Temple and Schur bounds for Cu₄ as an open chain of 4

All 4 sites are Cu²⁺ (s = 1/2). H = Σ J Sᵢ·Sⱼ over 3 bonds (model values, cm⁻¹):
J = 80 on 2–3
J = 70 on 3–4
J = 60 on 1–2
Bound E(S), the lowest energy of total spin S, and find the ground state's spin.

Bounds are rounded outwards (lower ones down, upper ones up), and the terms of Schur's sum are rounded up. Errors and differences come from the printed numbers.

With S(…) summing spins, H is H₀ = 70 S(2,4)·S₃ plus V = 60 S₁·S₂ + 10 S₂·S₃. If S(2,4) and S(2,3,4) have spins a and b, H₀ has Kambe's levels ε = −35 a(a+1) + 35 b(b+1) − 26.25. Piece by piece,
  10 S₂·S(1,3) ≥ −10×(1/2)×(1 + 1) = −10
  50 S₁·S₂ ≥ −50×(1/2)×(1/2 + 1) = −37.5
Pairs in several pieces get their full J: 50 + 10 = 60 on 1–2. So V ≥ −10 − 37.5 = −47.5.

By Weyl, a sector's nth level is at least its nth ε − 47.5; ρ is this bound for n = 2. Its first Kambe state has ⟨H⟩ = η ≥ E, where each bond of V adds J × projection factors × the dot product of the groups it joins. V's squared elements w to other states follow from 6j symbols, and only nonzero ones are listed. Temple gives E ≥ η − Σw/(ρ − η) if η < ρ. The Schur complement gives E ≥ L if L < ρ and Σ w/(ε − 47.5 − L) ≤ η − L.

S = 1, 3 multiplets: (a, b) = (1, 1/2) at ε = −70, (0, 1/2) at 0, (1, 3/2) at 35.
  η = −70 + 60×(2/3)×(1/4) + 10×(1/2)×(−1) = −65, and ρ = −47.5.
  To (0, 1/2) at 0: w = (60 + 3×10)²×1/48 = 168.75
  To (1, 3/2) at 35: w = 60²×1/18 = 200
  Temple: E ≥ −65 − 368.75/17.5 ≥ −86.08.
  Schur: L = −74.49 works, as 168.75/26.99 + 200/61.99 ≤ 6.253 + 3.227 = 9.48 ≤ 9.49.

S = 0, 2 multiplets: (a, b) = (1, 1/2) at ε = −70, (0, 1/2) at 0.
  η = −70 + 60×(2/3)×(−3/4) + 10×(1/2)×(−1) = −105, and ρ = −47.5.
  To (0, 1/2) at 0: w = (60 − 10)²×3/16 = 468.75
  Temple: E ≥ −105 − 468.75/57.5 ≥ −113.16.
  Schur: L = −112.25 works, as 468.75/64.75 ≤ 7.24 ≤ 7.25.

Diagonalization certifies −71.883 ≤ E(1) ≤ −71.882. Errors from that upper end, relative to η − E ≈ −65 + 71.882 = 6.882, with Schur and Ritz keeping the lowest Kambe states exactly:
  Weyl: ≥ −117.5 (663%)
  Temple: ≥ −86.08 (206%)
  1 state: ≥ −74.49 (38%), ≤ −65 (100%)
  2 states: ≥ −73.71 (27%), ≤ −67.49 (64%)
With the true second level, about −12.26, in place of ρ, Temple's formula would give −65 − 368.75/52.74 ≈ −71.99, an error of 1.6%.

For other spins Weyl gives E(2) ≥ −12.5 from (1, 3/2). So S = 0 is lowest, by between −71.883 + 105 = 33.117 and −71.882 + 112.25 = 40.368 cm⁻¹.